A moment bootstrap for the t–J–V model on the Laves graph at n = 1/2

Spin-½ electrons move on an infinite three-dimensional lattice with sites A, B, C and D in each cell, and the operators c are projected so that no site is doubly occupied. Each cell's bonds, with the far end's cell offset in brackets, are A–B, A–C, A–D, B–C(1,0,0), C–D(0,1,0), D–B(0,0,1). Each site has three bonds.

  H = Σ_bonds [−t T_ij + V n_i n_j + J(S_i·S_j − (1/4) n_i n_j)],

with T_ij = Σ_σ (c†_iσ c_jσ + h.c.), n_i = n_i↑ + n_i↓ and S_i the spin at i. Here t = 1, V = 0.5 and J = 0.4. There are n = 1/2 electrons per site, or 2 per cell, and e is the ground-state energy per site. Which families of operators raise the lower bound on e most?

Bounds on e are rounded outwards (lower ones down, upper ones up), and a tiny safety margin can shift even round values. Gaps and percentages come from the rounded bounds.

For any operators O_a, the matrix ⟨O_a† O_b⟩ is positive semidefinite. The expectation values (moments) of a ground state averaged over the symmetries of H obey this. So the least energy of all symmetric moments that do, and that have the given density, is a lower bound, which a sum of squares certifies. Sites are named by position, so B100 is site B of cell (1,0,0). The equation of motion
  [c↑(A000), H] = −[c↑(B000) + c↑(C000) + c↑(D000)] + 0.4 [n(B000) + n(C000) + n(D000)] c↑(A000) + 0.2([S(B000) + S(C000) + S(D000)]·σ c(A000))↑ + 0.5 n(A000) [c↑(B000) + c↑(C000) + c↑(D000)] − (S(A000)·σ [c(B000) + c(C000) + c(D000)])↑
suggests which O to try, with σ the Pauli matrices.

Positive density matrices on single bonds, kept throughout, give e ≥ −1.5001. At that optimum the amplitudes g = ⟨c†_i↑ c_j↑⟩ around a site have Σg² = 3 × 0.250² ≈ 0.188, about at Pauli's limit ⟨n↑⟩(1 − ⟨n↑⟩) = 0.250 × 0.750 ≈ 0.188. Operators are taken from windows: those of radius 0 to 3, counted in bonds, around the sites A000 B000 C000 D000 B001 hold 5, 12, 26 and 54 sites. Taking as O every c_i and c†_i in the largest window gives −1.0122. That optimum has Σg² = 3 × 0.1687² ≈ 0.085. The site is empty, spin up or spin down with probabilities 0.500, 0.250 and 0.250, and Cauchy–Schwarz limits Σg² to 0.500 × 0.250 ≈ 0.125. With windows of radius 0, 1, 2 and 3 this bound is −1.1566, −1.0655, −1.0371 and −1.0122.

Upper bounds come from trial states. Uncorrelated sites, filled at random, have energy 0.15. A Fermi sea with one fixed spin direction on each site (a net spin of 0.25 per site) gives e ≤ −0.6310. Separate rods holding 5/6 of the bonds, in matrix-product states of bond dimension 50, give e ≤ −0.5848. A gap is the distance from a lower bound to −0.6310, relative to the energy 0.15 + 0.6310 = 0.7810 gained over the uncorrelated sites.

Each round now tries every remaining family and keeps the best. One-site operators fill the window of radius 3, and the others that of radius 2, which has 25 bonds. Here a pair i, j is a bond; a triple i, j, k is any three connected sites; l is two bonds from i; ñ_i = n_i − 2/3. Adjoints and all spin components are included. The 5-site ρ is the density matrix of the sites A000 B000 C000 D000 B001. A ground state also has ⟨[H, O]⟩ = 0, which is tried for number-conserving O of low degree whose equation needs no new moments. Trials above a size limit were skipped. Each entry is the rise of the rounded lower bound, in percent of the distance 0.3812 from −1.0122 to the upper bound, and 0 stands for anything under 0.05.
family | new moments at first | round 1 | round 2 | round 3 | round 4 | round 5
{n_i, S_i, c†_i c_j} | 354 | 39.9 | 1.8 | 0.4 | 0.2 | kept
c_i c_j | 68 | 3.3 | 0.4 | 0 | 0 | not tried
ñ_i c_j | 233 | 29.7 | 2.8 | 2.7 | kept | kept
S_i c_j | 345 | 40.6 | 6.7 | kept | kept | kept
S_i S_j | 101 | 0 | 0 | 0 | 0 | not tried
c_i c_j c_k | 375 | 0 | 0.8 | 0.3 | 0.2 | not tried
c_i c_l | 158 | 0 | 0 | 0 | 0 | not tried
S_i c_l | 734 | 2.8 | 2.6 | not tried | not tried | not tried
5-site ρ | 456 | 52.3 | kept | kept | kept | kept
⟨[H, O]⟩ = 0 | 0 | no equations | 0.1 | 0.2 | 0.2 | 0.1
Once 5-site ρ is in, the gain from c_i c_j c_k grows from 0% to 0.8%. Most of what {n_i, S_i, c†_i c_j} offered in round 1 is also supplied by 5-site ρ. Most of what S_i c_j offered in round 1 is also supplied by 5-site ρ.

In the ladder each row adds to those above it. The last columns are some uncertified means at one optimum. Sums and limits use their unrounded values.
added | moments | largest matrix | seconds for this solve alone | lower bound | gap | T_ij | S_i·S_j | n_i n_j | Σg² | its Cauchy–Schwarz limit
bonds only | 4 | 2 | <0.1 | −1.5001 | 111% | 1.000 | 0.000 | 0.000 | 0.188 | 0.125
c_i | 54 | 54 | <0.1 | −1.0122 | 49% | 0.675 | 0.000 | 0.000 | 0.085 | 0.125
5-site ρ | 510 | 54 | 0.6 | −0.8128 | 23% | 0.589 | −0.042 | 0.161 | 0.065 | 0.125
S_i c_j | 834 | 104 | 1 | −0.7874 | 20% | 0.567 | −0.048 | 0.152 | 0.060 | 0.125
ñ_i c_j | 1227 | 154 | 3 | −0.7770 | 19% | 0.563 | −0.052 | 0.165 | 0.059 | 0.125
{n_i, S_i, c†_i c_j} | 1559 | 154 | 6 | −0.7761 | 19% | 0.563 | −0.052 | 0.166 | 0.059 | 0.125
⟨[H, O]⟩ = 0 | 1559 | 154 | 7 | −0.7757 | 19% | 0.562 | −0.051 | 0.164 | 0.059 | 0.125

From the bound −0.7757 after round 5, leaving out c_i costs 0.0299; S_i c_j costs 0.0233; 5-site ρ costs 0.0111; ñ_i c_j costs 0.0080; {n_i, S_i, c†_i c_j} costs 0.0007; ⟨[H, O]⟩ = 0 costs 0.0004.

The gap 0.1447 of the best bound splits among the terms of H by the difference of their uncertified means:
term | coefficient per site | mean in the bound | in the best trial state | part of the gap
T_ij | −1.5 | 0.5624 | 0.5128 | 0.0744
S_i·S_j | 0.6 | −0.0506 | 0.0461 | 0.0580
n_i n_j | 0.6 | 0.1637 | 0.1843 | 0.0124
These approximate parts add up to 0.1448.

Result: −0.7757 ≤ e ≤ −0.6310, a gap of 19%.